Certified bond orders and spin correlations of a ring of 8 sites in the Hubbard model

The eight sites have one orbital each, and the eight bonds are 1–2–…–8 and 1–8. The Hamiltonian is H = −t Σ hᵢⱼ + U Σ nᵢ↑nᵢ↓, where hᵢⱼ = Σσ (c†ᵢσ cⱼσ + h.c.) hops along a bond. Here t = 1 and U = 1, so energies are in units of t.

Consider the lowest state of this finite lattice model with six electrons and total spin S = Sᶻ = 0, or the equal mixture if there are several. We bound its expectation values of four local operators X, such as h₁₂, n₁↑n₁↓ and S₁·S₂. A bond's order is ⟨hᵢⱼ⟩/2.

Bounds are rounded outwards (lower ones down, upper ones up). Ratios and percentages come from the printed numbers.

The one-electron levels are ±2, ±1.414 (twice) and 0 (twice), so six free electrons close a shell below a gap of 1.414. A Lanczos vector of spin 0 over 3136 determinants shows that the lowest singlet has ⟨H⟩ ≤ −8.6415, against −8.5318 for the best determinant found, a correlation energy of 0.1097. So that singlet's ⟨X⟩ lies between the least and greatest values over all moments that obey its ceiling on ⟨H⟩, make ⟨A†B⟩ a positive semidefinite matrix, and have ⟨A†Z⟩ = 0 for Z = Σnᵢ − 6 and the total Sᶻ and S⁺. They are also invariant under spin rotations and the 16 permutations of the sites that preserve H. A and B run over 1, cᵢσ, nᵢ, nᵢ↑nᵢ↓, cᵢ↑cᵢ↓ and the spins Sᵢ and the families below, together with adjoints, spin-rotated images and i ↔ j.

level | added | moments | ⟨H⟩ ≥ | room under the ceiling | room/correlation energy | seconds for all X
1 | nᵢ↓cᵢ↑ on the 8 sites | 34 | −8.7237 | 0.0822 | 75% | 0.3
2 | Sᶻᵢcⱼ↑ + S⁻ᵢcⱼ↓ on the 8 bonds; Sᶻᵢcₖ↑ + S⁻ᵢcₖ↓ on the 8 pairs i, k two bonds apart | 91 | −8.6619 | 0.0204 | 19% | 0.8
3 | nᵢcⱼ↑ on the 8 bonds; c†ⱼ↓cᵢ↑cᵢ↓ on the 8 bonds; c†ᵢσ cⱼσ′ and cᵢσ cⱼσ′ on the 8 bonds; the spin-½ parts of c†cc, one factor per site, on the 8 connected triples | 399 | −8.6441 | 0.0026 | 2.4% | 10
4 | stationarity conditions, ⟨[H, A†B]⟩ = 0, true of any eigenstate, for A and B of the form cᵢ↑ or nᵢ↓cᵢ↑ | 399 | −8.6441 | 0.0026 | 2.4% | 8.3

Each end of each interval on ⟨X⟩ has its own verified certificate.

X | free electrons | level 1 | level 2 | level 3 | level 4 | symmetry-averaged trial state
h₁₂ | 1.207 | [1.147, 1.205] | [1.177, 1.202] | [1.1891, 1.1974] | [1.1923, 1.1950] | 1.1940
n₁↑n₁↓ | 0.141 | [0.067, 0.125] | [0.097, 0.122] | [0.1089, 0.1172] | [0.1121, 0.1148] | 0.1138
S₁·S₂ | −0.137 | [−0.47, 0.33] | [−0.175, −0.144] | [−0.1609, −0.1524] | [−0.1587, −0.1543] | −0.1565
S₁·S₃ | −0.023 | [−0.47, 0.47] | [−0.043, −0.008] | [−0.0290, −0.0203] | [−0.0285, −0.0210] | −0.0244

Level 1 proves that the interaction lowers ⟨n₁↑n₁↓⟩. Level 2 proves that the interaction lowers ⟨S₁·S₂⟩.

A worse trial state raises the ceiling. At level 3 the interval for h₁₂ then grows like this:

ceiling raised by | room | interval | width/√room
0 | 0.0026 | [1.1891, 1.1974] | 0.16
0.003 | 0.0056 | [1.1868, 1.1990] | 0.16
0.008 | 0.0106 | [1.1840, 1.2006] | 0.16
0.04 | 0.0426 | [1.1718, 1.2052] | 0.16

From the first row to the third, the width goes as the room to the power 0.49, near the ½ expected if the least energy at fixed ⟨X⟩ is quadratic in ⟨X⟩.